Conditions for an energy difference from 2-RDM bounds: 10 electrons in 8 orbitals of the molecule C#CON

The molecule C₂H₃NO (SMILES C#CON, with its heavy atoms numbered from the left). Its heavy atoms lie in the xy plane. Bond lengths in Å: C1–C2 1.20; C1–H5 1.05. We keep 10 electrons in 8 atom-centred combinations of RHF/6-31G* orbitals, and freeze the other 20. They are 1 = sp(O), 2 = sp(C1→H5), 3 = s(H5), 4 = pz(O), 5 = p(C1), 6 = p(C2), 7 = pz(C1), 8 = pz(C2).

H = Σ h_pq E_pq + ½ Σ (pq|rs)(E_pq E_rs − δ_qr E_ps), where E_pq = a_p†a_q + b_p†b_q, and a and b annihilate up and down electrons. Our bounds are for this finite model, defined by these rounded integrals, with h_pq = h_qp, (pq|rs) = (qp|rs) = (rs|pq) and all others zero. Repulsion integrals under 2 were replaced by their mean field. All energies are in millihartree.
h11 = −4358, h22 = −3561, h33 = −2589, h44 = −4092, h55 = −3379, h66 = −3489, h77 = −3368, h88 = −3502, h12 = 2, h13 = 1, h15 = −1, h16 = −69, h23 = −439, h25 = −3, h26 = −2, h35 = −9, h36 = 5, h47 = −16, h48 = −94, h56 = −115, h78 = −117
(11|11) = 916, (11|22) = 174, (11|33) = 136, (11|44) = 741, (11|55) = 196, (11|66) = 323, (11|77) = 190, (11|88) = 320, (22|22) = 846, (22|33) = 524, (22|44) = 185, (22|55) = 626, (22|66) = 319, (22|77) = 625, (22|88) = 320, (33|33) = 842, (33|44) = 143, (33|55) = 385, (33|66) = 217, (33|77) = 386, (33|88) = 218, (44|44) = 809, (44|55) = 209, (44|66) = 350, (44|77) = 204, (44|88) = 357, (55|55) = 619, (55|66) = 362, (55|77) = 555, (55|88) = 352, (66|66) = 648, (66|77) = 351, (66|88) = 583, (77|77) = 619, (77|88) = 363, (88|88) = 656
(14|14) = 98, (16|16) = 3, (18|18) = 2, (23|23) = 13, (25|25) = 80, (26|26) = 4, (27|27) = 79, (28|28) = 4, (35|35) = 4, (37|37) = 4, (48|48) = 4, (56|56) = 7, (57|57) = 32, (68|68) = 34, (78|78) = 7
(11|12) = −2, (11|15) = 8, (11|16) = −9, (11|25) = 2, (11|26) = −2, (11|47) = 10, (11|48) = −12, (11|56) = −10, (11|78) = −9, (22|15) = 6, (22|16) = −5, (22|23) = −3, (22|47) = 10, (22|48) = −8, (22|56) = −22, (22|78) = −21, (33|13) = −3, (33|15) = 3, (33|16) = −2, (33|23) = 13, (33|25) = 2, (33|35) = 3, (33|47) = 4, (33|48) = −4, (33|56) = −11, (33|78) = −11, (44|15) = 3, (44|23) = −2, (44|47) = 10, (44|48) = −6, (44|56) = −12, (44|78) = −11, (55|15) = 4, (55|16) = −5, (55|23) = −13, (55|47) = 6, (55|48) = −8, (55|56) = −8, (55|78) = −7, (66|16) = −4, (66|23) = −5, (66|25) = 2, (66|48) = −4, (66|56) = −8, (66|78) = −8, (77|15) = 4, (77|16) = −5, (77|23) = −13, (77|47) = 7, (77|48) = −9, (77|56) = −7, (77|78) = −6, (88|16) = −3, (88|23) = −5, (88|47) = −2, (88|48) = −4, (88|56) = −8, (88|78) = −8
(12|25) = 2, (14|17) = 3, (14|18) = −7, (14|45) = −3, (14|46) = 3, (14|68) = 2, (24|27) = 3, (25|26) = −13, (25|35) = 2, (27|28) = −12, (27|37) = 2, (56|78) = 5, (57|68) = 5

Let Δ be the energy of the lowest doublet with 9 electrons less that of the lowest singlet with 10, which is an ionization energy within these orbitals. The difference of two lower bounds only estimates Δ. A rigorous window takes each lower bound against the other state's upper bound, so its width is the sum of the two gaps. Which conditions narrow it? The variational 2-RDM (two-electron reduced density matrix) lower bound, or bootstrap, is a semidefinite program. Its unknowns are the one- and two-body moments (expectation values), and it minimizes ⟨H⟩ under conditions that the true state meets. The moments that it finds, the minimizer, need not be those of any state. They can be taken real, and averaged over spin rotations and the changes of orbitals' signs that leave H unchanged. For an open shell, averaging over rotations makes the program smaller but the bound weaker. We start with the sum rules ⟨N⟩ = 10, ⟨E_pq N⟩ = 10⟨E_pq⟩ and ⟨S²⟩ = 0 for the singlet, or ⟨N⟩ = 9, ⟨E_pq N⟩ = 9⟨E_pq⟩ and ⟨S²⟩ = ¾ for the doublet, and with ⟨O†O⟩ ≥ 0 for every O that removes two electrons (the P condition), adds two (Q) or moves one (G). At each step we try further conditions, going on to larger ones, up to a limit, if none gains much. We shortlist them by their results, and from that list keep for both states the cheapest that narrows the window at least two thirds as much as the best. Where a cost differs between the states we give the larger.

For orbital 1, say, α1 = a1†a1, β1 = b1†b1, α1′ = 1 − α1, n1 = E11, m1 = 2 − n1, q1 = n1 − 1, S1 is its spin, and z1 and s1 project on zero and single occupation. Numbers are computed in floating point unless they are called proved. Proved bounds are rounded outwards. Unproved energies and gains can be off by 1 in their last digit, as we round them so that they add up. Working uses the printed numbers, an expectation value given without working uses the unrounded moments, and a 0 may be a small number rounded.

The upper bounds come from trial states. Their main configurations are given as the number of electrons in each orbital, with their weights rounded down.
With 10 electrons, the lowest singlet eigenvector is at −22157.289, with 21121111 19.6%, 22021111 10.6%, 21121120 7.1%, 21122011 6.0%, 21120211 4.8%, 20221111 4.5%.
With 9 electrons, the lowest doublet eigenvector is at −21786.930, with 21121110 12.9%, 21121101 8.7%, 22021110 8.6%, 21111111 7.9%, 22021101 6.7%, 22011111 4.8%.
They put Δ at 370.359.

Step 1. P, Q and G leave gaps of 5.957 and 16.941. So the difference of the two lower bounds has an error of −10.984, and the window on Δ has width 22.898.

We look at the singlet. We show a few of the moments, rounded, in units of 10⁻⁴. We mostly pick ones that differ a lot from the trial state's, or that a test below depends on.
moment | meaning | trial state | minimizer
S2·S3 | spin correlation of sp(C1→H5) and s(H5) | −4201 | −4289
S2·S5 | spin correlation of sp(C1→H5) and p(C1) | 163 | 232
S2·S7 | spin correlation of sp(C1→H5) and pz(C1) | 163 | 226
S3·S6 | spin correlation of s(H5) and p(C2) | 159 | 228
S3·S8 | spin correlation of s(H5) and pz(C2) | 148 | 209
E52E62 | electrons from sp(C1→H5) to p(C1) and from sp(C1→H5) to p(C2) | 79 | 247
E65E87 | electrons from p(C1) to p(C2) and from pz(C1) to pz(C2) | 6978 | 6707
Against the trial state, the minimizer changes the terms of H that move no electrons by −12.00. Among the others, it saves most on moving two electrons from sp(C1→H5) to p(C1) and p(C2) (−0.43), then two electrons from p(C1) and pz(C1) to p(C2) and pz(C2) (−0.27), then two electrons from sp(C1→H5) to pz(C1) and pz(C2) (−0.22).

To find the numbered tests, we scan thousands of simple inequalities at the minimizer, and pick a few that it breaks, favouring short ones with a large estimated gain.

Erdahl's T1 condition is ⟨O†O + OO†⟩ ≥ 0 for any sum O of products of three annihilators. The three-body terms cancel.
(1) This tests the amplitude for moving two electrons from s(H5) and p(C1) to sp(C1→H5) and p(C2) with the T1 operators u = a2a3b5, v = b2a3a5 and w = a2b2a6, writing (u,v) for ⟨u†v + vu†⟩.
(u,u) = ⟨α2α3β5 + α2′α3′β5′⟩ = ⟨1 − α2 − α3 − β5 + α2α3 + α2β5 + α3β5⟩ = 10000 − 5840 − 4158 − 5035 + 0 + 2825 + 2209 = 1
(v,v) = ⟨β2α3α5 + β2′α3′α5′⟩ = ⟨1 − β2 − α3 − α5 + β2α3 + β2α5 + α3α5⟩ = 10000 − 5840 − 4158 − 5035 + 2860 + 2825 + 2054 = 2706
(w,w) = ⟨α2β2α6 + α2′β2′α6′⟩ = ⟨1 − α2 − β2 − α6 + α2β2 + α2α6 + β2α6⟩ = 10000 − 5840 − 5840 − 5079 + 2980 + 2924 + 3077 = 2222
(u,v) = ⟨−a2†b5†b2a5⟩ = 155
(u,w) = ⟨−a6†b2†b5a3⟩ = −95
(v,w) = ⟨−a2†a6†a5a3⟩ = −2292
For O = 20u − 3v − 2w, (O,O) = 400(1) + 9(2706) + 4(2222) − 120(155) − 80(−95) + 12(−2292) = −4862, which is impossible. The trial state gives 3075.

We look at the doublet.
moment | meaning | trial state | minimizer
q5 | excess electrons in p(C1) | −13 | −328
q7q8 | excess electrons in pz(C1) times excess electrons in pz(C2) | −946 | −1111
S4·S8 | spin correlation of pz(O) and pz(C2) | −1477 | −1635
S7·S8 | spin correlation of pz(C1) and pz(C2) | −673 | −1108
E87 | an electron from pz(C1) to pz(C2) | 5096 | 5351
Against the trial state, the minimizer changes the terms of H that move no electrons by −21.92. Among the others, it saves most on moving an electron from pz(C1) to pz(C2) (−9.98).

(2) X = α7 + α8 − α4′ takes integer values, so X(X − 1) ≥ 0.
⟨½X(X − 1)⟩ = ⟨α4′ − α4′α7 − α4′α8 + α7α8⟩ = 1739 − 532 − 1633 + 378 = −48, which is impossible. The trial state gives 6.4.

(3) X = m4 − q7 − q8, or 4 less the electrons in pz(O), pz(C1) and pz(C2), takes integer values, so X² ≥ X.
⟨X⟩ = ⟨m4 − q7 − q8⟩ = 3478 − (−3171) − (−2730) = 9379
⟨X²⟩ = ⟨2 + m4 + 2 z4 − s7 − s8 − 2 m4q7 − 2 m4q8 + 2 q7q8⟩ = 20000 + 3478 + 2(30) − 6470 − 5392 − 2(−721) − 2(876) + 2(−1111) = 9144
⟨½X(X − 1)⟩ = ½(9144) − ½(9379) = −117.5, which is impossible. The trial state gives 11.4.

T2 is like T1, but for products of a creator followed by two annihilators. T2′ extends T2 by letting each of its two squares add its own single annihilators, on any of the same orbitals, to O. Braces limit O to some orbitals. Three sets in braces give the orbitals for each of O's three factors. We can ask that a few orbitals have a positive reduced density matrix, with only the electron numbers and spins that the other orbitals can complete. Its higher moments are new unknowns, shared with any other condition on those orbitals.
A condition's cost is its number of Lagrange multipliers: one for an equation or inequality, and r(r + 1)/2 for each spin block with r rows, which makes 6304 for P, Q and G. Its gain is the rise in the bound when we add it and solve again.
To search for good orbitals for a type of condition, we estimate the gains of many choices for one state, solve with up to three of the most promising, and list the best for that state. Other candidates may just take the orbitals of a numbered test. In all we solve with 14 conditions, and list 10.
condition | cost | singlet's gain | doublet's gain | error | width
(3) alone | 1 | 0.000 | 0.272 | −10.712 | 22.626
(3) for every choice of orbitals | 56 | 0.003 | 0.462 | −10.525 | 22.433
(2) for every choice of orbitals | 56 | 0.000 | 0.950 | −10.034 | 21.948
density matrix of {4,7,8} | 105 | 0.006 | 2.209 | −8.781 | 20.683
T2′ on {4,7,8}†{4}{7,8} | 192 | 0.000 | 0.582 | −10.402 | 22.316
T1 on {2,3,5,6} | 220 | 1.032 | 0.361 | −11.655 | 21.505
T1 on {7,8}{4,7,8}{4,5,6,7} | 328 | 0.022 | 3.712 | −7.294 | 19.164
T2′ on {2,3,7} | 606 | 0.522 | 1.541 | −9.965 | 20.835
T1 on {4,5,6,7,8} | 875 | 0.116 | 4.085 | −7.015 | 18.697
T2′ on {2,3,5,6}†{2,3,5}{2,3,5} | 1068 | 1.370 | 1.085 | −11.269 | 20.443
We keep T1 on {7,8}{4,7,8}{4,5,6,7}, and the gaps become 5.935 and 13.229.

Step 2. The doublet has the larger gap.
moment | meaning | trial state | minimizer
s3 | s(H5) singly occupied | 5330 | 5398
q2q7 | excess electrons in sp(C1→H5) times excess electrons in pz(C1) | −1081 | −1145
S2·S7 | spin correlation of sp(C1→H5) and pz(C1) | 158 | 357
S3·S7 | spin correlation of s(H5) and pz(C1) | −169 | −359
E87 | an electron from pz(C1) to pz(C2) | 5096 | 5273

The negative eigenvalues of the whole T1 matrix, over spin orbitals, add up to −2203 in those units, with most weight on products of the orbitals 237 (6%), 456 (5%), 567 (4%) and 458 (4%). Those of T2 add up to −8673, led by 2†23 (2%), 5†23 (2%), 5†56 (2%) and 3†23 (2%).

(4) This tests the spins and occupations of sp(C1→H5), s(H5) and pz(C1) with the T1 operators u = a2a3b7 and v = a2b3a7.
(u,u) = ⟨α2α3β7 + α2′α3′β7′⟩ = ⟨1 − α2 − α3 − β7 + α2α3 + α2β7 + α3β7⟩ = 10000 − 6320 − 3655 − 3341 + 1 + 1925 + 1385 = −5, which is already impossible
(v,v) = ⟨α2β3α7 + α2′β3′α7′⟩ = ⟨1 − α2 − β3 − α7 + α2β3 + α2α7 + β3α7⟩ = 10000 − 6320 − 3655 − 3341 + 2681 + 2163 + 1385 = 2913
(u,v) = ⟨−a3†b7†b3a7⟩ = −239
For O = 11u + v, (O,O) = 121(−5) + 2913 + 22(−239) = −2950, which is impossible. The trial state gives 1787.

(5) X = α2 + β2 + α3 + β3 + α7 − 2 takes integer values, so X(X − 1) ≥ 0.
⟨½X(X − 1)⟩ = ⟨3 − 2 α2 − 2 β2 − 2 α3 − 2 β3 − 2 α7 + α2β2 + α2α3 + β2α3 + α2β3 + β2β3 + α2α7 + β2α7 + α3β3 + α3α7 + β3α7⟩ = −13, which is impossible. The trial state gives 15.6. Mixing in 13/28.6 ≈ 45% of the trial state would repair it, so alone it can close at most that much of the gap.

Doublet or quartet limits O to that spin.
We solve with 19 conditions, and list 11. From a long list like this one we also drop some at random, but never the best of all for that state.
condition | cost | singlet's gain | doublet's gain | error | width
(5) alone | 1 | 0.000 | 0.087 | −7.207 | 19.077
density matrix of {2,3,7} | 105 | 0.869 | 2.025 | −6.138 | 16.270
T1 on {2,3,5,7} | 220 | 0.912 | 1.991 | −6.215 | 16.261
(4) for every choice of orbitals | 336 | 0.023 | 0.585 | −6.732 | 18.556
T2′ on {2,3,7} | 606 | 0.530 | 1.399 | −6.425 | 17.235
T1 on {1,2,3,5,6} | 875 | 1.323 | 0.662 | −7.955 | 17.179
T2′ on {2,3,7,8}†{2,3,7}{2,3,7} | 1068 | 1.089 | 1.581 | −6.802 | 16.494
quartet T2 on {2,3,5,6,7} | 1275 | 1.476 | 1.443 | −7.327 | 16.245
density matrices of {2,3,5,7} and {2,3,6,7} | 1888 | 3.371 | 4.317 | −6.348 | 11.476
T2′ on {2,3,4,7,8}†{2,3}{2,7,8} | 2470 | 1.568 | 1.784 | −7.078 | 15.812
T1 on {2,3,4,5,6,7} | 2695 | 1.751 | 2.702 | −6.343 | 14.711
We keep the density matrices of {2,3,5,7} and {2,3,6,7}, and the gaps become 2.564 and 8.912.

Step 3. The doublet has the larger gap.
moment | meaning | trial state | minimizer
q5 | excess electrons in p(C1) | −13 | −210
S3·S8 | spin correlation of s(H5) and pz(C2) | 18 | 90
S7·S8 | spin correlation of pz(C1) and pz(C2) | −673 | −885
E87 | an electron from pz(C1) to pz(C2) | 5096 | 5265
E65q3 | an electron from p(C1) to p(C2), times excess electrons in s(H5) | −2507 | −2380

(6) X = α2 + α3 + β7 + β8 − β4′ − 1 takes integer values, so X(X − 1) ≥ 0.
⟨½X(X − 1)⟩ = ⟨1 − α2 − α3 + 2 β4′ − β7 − β8 + α2α3 − α2β4′ + α2β7 + α2β8 − α3β4′ + α3β7 + α3β8 − β4′β7 − β4′β8 + β7β8⟩ = 10000 − 6323 − 3647 + 2(1680) − 3325 − 3536 + 11 − 1038 + 1990 + 2249 − 667 + 1314 + 1263 − 497 − 1566 + 384 = −28, which is impossible. The trial state gives 15. So alone it can close at most 28/43 ≈ 65% of the gap.

(7) This tests the amplitude for moving an electron from p(C1) to p(C2) with the T1 operators u = a2a3b5, v = a2a3b6 and w = b2a3a5.
(u,u) = ⟨α2α3β5 + α2′α3′β5′⟩ = ⟨1 − α2 − α3 − β5 + α2α3 + α2β5 + α3β5⟩ = 27
(v,v) = ⟨α2α3β6 + α2′α3′β6′⟩ = ⟨1 − α2 − α3 − β6 + α2α3 + α2β6 + α3β6⟩ = 35
(w,w) = ⟨β2α3α5 + β2′α3′α5′⟩ = ⟨1 − β2 − α3 − α5 + β2α3 + β2α5 + α3α5⟩ = 2524
(u,v) = ⟨−b6†b5 + b6†b5α2 + b6†b5α3⟩ = 61
(u,w) = ⟨−a2†b5†b2a5⟩ = 139
(v,w) = ⟨−a2†b6†b2a5⟩ = −14
For O = 14u − 12v − w, (O,O) = 196(27) + 144(35) + 2524 − 336(61) − 28(139) + 24(−14) = −11868, which is impossible. The trial state gives 5321. So alone it can close at most 11868/17189 ≈ 69% of the gap.

We solve with 14 conditions, and list 8.
condition | cost | singlet's gain | doublet's gain | error | width
(6) alone | 1 | 0.000 | 0.196 | −6.152 | 11.280
(7) alone | 1 | 0.000 | 0.205 | −6.143 | 11.271
T1 on {2}{2,3}{4,5,6,7,8} | 135 | 0.000 | 0.464 | −5.884 | 11.012
quartet T2 on {2,3,5,6} | 300 | 0.022 | 0.382 | −5.988 | 11.072
T2′ on {4,7,8} | 606 | 0.000 | 0.179 | −6.169 | 11.297
T1 on {1,2,3,4,5,6} | 2695 | 0.054 | 0.689 | −5.713 | 10.733
T2′ on {4,5,7,8} | 2928 | 0.060 | 1.058 | −5.350 | 10.358
T2′ on {4,5,6}†{2,4,5,7}{3,4,5,7,8} | 6681 | 0.014 | 0.696 | −5.666 | 10.766
We keep T2′ on {4,5,7,8}, and the gaps become 2.504 and 7.854.

Step 4. The doublet has the larger gap.
moment | meaning | trial state | minimizer
q5 | excess electrons in p(C1) | −13 | −184
s6 | p(C2) singly occupied | 6247 | 6323
S5·S7 | spin correlation of p(C1) and pz(C1) | 202 | 418
S6·S7 | spin correlation of p(C2) and pz(C1) | −211 | −439
E87 | an electron from pz(C1) to pz(C2) | 5096 | 5211

(8) X = m1 − q5 − q6, or 4 less the electrons in sp(O), p(C1) and p(C2), takes integer values, so X² ≥ X.
⟨X⟩ = ⟨m1 − q5 − q6⟩ = 302 − (−184) − 213 = 273
⟨X²⟩ = ⟨2 + m1 + 2 z1 − s5 − s6 − 2 m1q5 − 2 m1q6 + 2 q5q6⟩ = 20000 + 302 + 2(2) − 6354 − 6323 − 2(102) − 2(160) + 2(−3445) = 215
⟨½X(X − 1)⟩ = ½(215) − ½(273) = −29, which is impossible. The trial state gives 15.5.

We solve with 10 conditions, and list 7.
condition | cost | singlet's gain | doublet's gain | error | width
(8) for every choice of orbitals | 56 | 0.000 | 0.097 | −5.253 | 10.261
density matrix of {1,5,6} | 105 | 0.001 | 0.125 | −5.226 | 10.232
T2′ on {2,3,8} | 606 | 0.000 | 0.016 | −5.334 | 10.342
T2′ on {2,3,4,5,6,7,8}†{2}{2,3,7} | 1330 | 0.000 | 0.302 | −5.048 | 10.056
T1 on {1,2,3,5,6,7} | 2695 | 0.068 | 0.608 | −4.810 | 9.682
T1 on {5,6,8}{3,4,5,6,7}{2,3,4,6,7,8} | 4412 | 0.332 | 0.725 | −4.957 | 9.301
T2′ on {2,3,5,6,7,8}†{3,5,6}{2,3,5,6} | 5919 | 0.030 | 0.294 | −5.086 | 10.034
We keep T1 on {5,6,8}{3,4,5,6,7}{2,3,4,6,7,8}, and the gaps become 2.172 and 7.129.

Step 5. The doublet has the larger gap.
moment | meaning | trial state | minimizer
q5 | excess electrons in p(C1) | −13 | −108
S3·S4 | spin correlation of s(H5) and pz(O) | −17 | 38
S5·S7 | spin correlation of p(C1) and pz(C1) | 202 | 424
S6·S7 | spin correlation of p(C2) and pz(C1) | −211 | −440
E87 | an electron from pz(C1) to pz(C2) | 5096 | 5186

(9) This tests the amplitude for moving an electron from pz(O) to pz(C2) with the T1 operators u = a2a3b4 and v = a2a3b8.
(u,u) = ⟨α2α3β4 + α2′α3′β4′⟩ = ⟨β4′ + α2α3 − α2β4′ − α3β4′⟩ = 1681 + 10 − 1034 − 669 = −12, which is already impossible
(v,v) = ⟨α2α3β8 + α2′α3′β8′⟩ = ⟨1 − α2 − α3 − β8 + α2α3 + α2β8 + α3β8⟩ = 10000 − 6323 − 3649 − 3517 + 10 + 2247 + 1263 = 31
(u,v) = ⟨−b8†b4 + b8†b4α2 + b8†b4α3⟩ = −3000 + 1866 + 1119 = −15
For O = 3u + v, (O,O) = 9(−12) + 31 + 6(−15) = −167, which is impossible. The trial state gives 69.

(10) X = α5 + α6 − α1′ takes integer values, so X(X − 1) ≥ 0.
⟨½X(X − 1)⟩ = ⟨α1′ − α1′α5 − α1′α6 + α5α6⟩ = 153 − 145 − 151 + 138 = −5, which is impossible. The trial state gives 13.1.

We solve with 12 conditions, and list 8.
condition | cost | singlet's gain | doublet's gain | error | width
(9) with any coefficients | 3 | 0.000 | 0.038 | −4.919 | 9.263
T1 on {2}{3}{4,8} | 13 | 0.000 | 0.038 | −4.919 | 9.263
density matrix of {1,5,6} | 105 | 0.000 | 0.152 | −4.805 | 9.149
T1 on {2,3,4,7,8} | 875 | 0.058 | 0.210 | −4.805 | 9.033
T2′ on {1,5,6,7} | 2928 | 0.009 | 0.631 | −4.335 | 8.661
quartet T2 on {1,4,5,6,7,8} | 4095 | 0.063 | 0.958 | −4.062 | 8.280
quartet T2 on {1,2,4,5,6,7,8}†{2,5,6,7,8}{3,5,6,7,8} | 5565 | 0.135 | 0.056 | −5.036 | 9.110
quartet T2 on {2,3,4,7,8}†{2,4,5,6,7,8}{3,4,5,6,7,8} | 5565 | 0.195 | 0.153 | −4.999 | 8.953
We keep quartet T2 on {1,4,5,6,7,8}, and the gaps become 2.109 and 6.171.

In one more step we find no promising test that differs much from the earlier ones. We solve with 9 conditions, but the one that we would keep narrows the window by only 3%. We stop without it.

For comparison, P, Q and G would leave 2.056 and 6.155 with all of T1 at a cost of 15792, or 0.530 and 0.762 with all of T2′ at a cost of 164856.

For the member of the multiplet with Sz = S, which S₊ annihilates, instead of the average over rotations, P, Q and G alone would cost 18200 and leave an energy gap of 7.704 for the doublet.

For the conditions that we kept, the Lagrange multipliers write H as a constant plus terms with nonnegative expectation values (a sum-of-squares certificate, too long to print). Rounding them and the trial states, checking in exact arithmetic and rounding the result outwards proves −22159.399 ≤ E(singlet) ≤ −22157.288 and −21793.102 ≤ E(doublet) ≤ −21786.930.
So 364.186 ≤ Δ ≤ 372.469.